A bulk donor with Rashba coupling

In effective atomic units, H = ½p² + (σ_xp_y − σ_yp_x) − 1/r, with Pauli matrices σ. Enclose E, the lowest level with J_z = L_z + σ_z/2 = 1/2 and odd parity in z, in the 3D continuum.

Bounds are rounded outwards (lower ones down, upper ones up). Gaps and percentages come from the printed numbers.

Without the attraction, H₀ has the lowest band ½p² − √(p_y² + p_x²). Its minimum is at |p| = 1, where the energy is E₀ = −1²/2 = −0.5.

Absorbing the coupling into a matrix gauge field costs at most (1 + 1)/2, so the diamagnetic inequality in z > 0 gives E ≥ −0.125 − 1 = −1.125. Giving 0.165p² to the attraction puts its lowest level in this sector, n = 2, at −0.125/0.33. Then the band of H₀ − 0.165p² starts at −1²/1.34 = −50/67. Together, E ≥ −1.1251. From above, the trial function r e^(−λr) with nℓ, m, spin = 2p, 0, ↑ has ⟨H⟩ = 0.5λ² − 0.5λ, and λ = 0.5 gives E ≤ −0.125.

To prove E ≥ ε, show that H − ε has no negative eigenvalue. For a share t of the kinetic energy, write H − ε = [t(p² + λ²)/2 − 1/r] + W. The bracket is diagonal in the Sturmians, which are Coulomb functions with the common exponent λ and ⟨1/r⟩ = 1. Its entries are tλn − 1, with n = radial nodes + ℓ + 1, so only the first few are negative. If W ≥ 0, then W ≥ WP(PWP)⁻¹PW for any projector P (Aronszajn), and with P on a few Sturmians that leaves a finite matrix. For one function φ, with w = ⟨s, Wφ⟩ on each Sturmian s, the determinant changes sign, so that one negative eigenvalue is lifted, if ⟨φ, Wφ⟩ + Σw²/(tλn − 1) < 0. Sturmians left out of a table have w = 0.

Take t = 0.3, λ = 1.3 and ε = −0.97. Then the band of H₀ − 0.15p² starts at −1²/1.4 = −5/7. That is at least ε + tλ²/2 = −0.7165, so W ≥ 0. For the single Sturmian φ with nℓ, m, spin = 2p, 0, ↑,
  Wφ = [1.82/r + 0.125 + (σ_xp_y − σ_yp_x)]φ.
The table has each operator's element between s and φ at λ = 1. By scaling, w is their sum with the weights 0.125/1.3 ≈ 0.096154 and 1, plus 1.82 for s = φ.
s (nℓ, m, spin) | overlap | σ_xp_y − σ_yp_x | w | tλn − 1 | w²/(tλn − 1)
2p, 0, ↑ | 2 | 0 | 2.012 | −0.22 | −18.40
3p, 0, ↑ | −1 | 0 | −0.09615 | 0.17 | 0.05438
3d, 1, ↓ | 0 | −√2 | −1.414 | 0.17 | 11.76
The last column and ⟨φ, Wφ⟩ = 2.012 add up to −4.6 < 0. That lifts the bracket's only negative entry, so E ≥ −0.97.

Now P takes all Sturmians with n ≤ N. The upper bound is Rayleigh–Ritz's in the same shells, with its own λ, and both are checked in interval arithmetic.
N | functions | λ | t | lower | upper | gap/binding | seconds, given λ
2 | 1 | 1.3 | 0.3 | −0.97 | −0.12 | 4.4 | 0.008
3 | 3 | 1.3 | 0.23 | −0.87 | −0.50 | 1.9 | 0.008
4 | 6 | 1.3 | 0.2 | −0.795 | −0.597 | 1.0 | 0.008
6 | 15 | 1.3 | 0.156 | −0.726 | −0.673 | 0.27 | 0.01
8 | 28 | 1.3 | 0.14 | −0.7018 | −0.6900 | 0.061 | 0.009
11 | 55 | 1.3 | 0.136 | −0.69506 | −0.69422 | 0.0043 | 0.02
15 | 105 | 1.3 | 0.136 | −0.6946003 | −0.6945814 | 9.7e-5 | 0.03
21 | 210 | 1.3 | 0.13 | −0.694591010 | −0.694590956 | 2.8e-7 | 0.04
The binding energy obeys 0.194590956 ≤ E₀ − E ≤ 0.194591010, and relative gaps use its lower end. The earlier lower bounds fall short of the best upper one by 221% (diamagnetic inequality), 221% (shared kinetic energy) and 142% (one-function projection).

Perturbation theory from −1/8 adds −1 (ℓ = 2) at second order. Its total, −1.125, is below the best lower bound by 221% of the binding energy.

Keeping only the lowest angular momenta, at N = 15 and the same λ, with t searched afresh:
max ℓ | its weight in ψ at N = 21 (uncertified) | lower | upper
1 | 0.2276 | −0.97 | −0.12
2 | 0.3051 | −0.85 | −0.51
3 | 0.2060 | −0.795 | −0.607
4 | 0.1361 | −0.748 | −0.659
5 | 0.0659 | −0.724 | −0.677

The best Ritz function's moments (uncertified), with the first trial's in brackets, are ⟨1/r⟩ ≈ 0.355 (0.250), ⟨r⟩ ≈ 3.53 (5.00), ⟨σ_xp_y − σ_yp_x⟩ ≈ −1.03 (0) and ⟨σ_z⟩ ≈ 0.0339 (1.00).

Other levels, bounded the same way:
sector | level | lower | upper | level − E ≥ | ≤
J_z = 1/2, even in z | 1 | −1.22329 | −1.22324 | −0.52870 | −0.52864
J_z = 3/2, even in z | 1 | −0.85307 | −0.85306 | −0.15848 | −0.15846
J_z = 5/2, even in z | 1 | −0.74157 | −0.74156 | −0.04698 | −0.04696

Varying a factor on the coupling:
factor | E₀ | binding at least | at most
0.3 | −0.045 | 0.14984 | 0.14986
0.7 | −0.245 | 0.18140 | 0.18141
1 | −0.5 | 0.19459 | 0.19460
1.4 | −0.98 | 0.20465 | 0.20466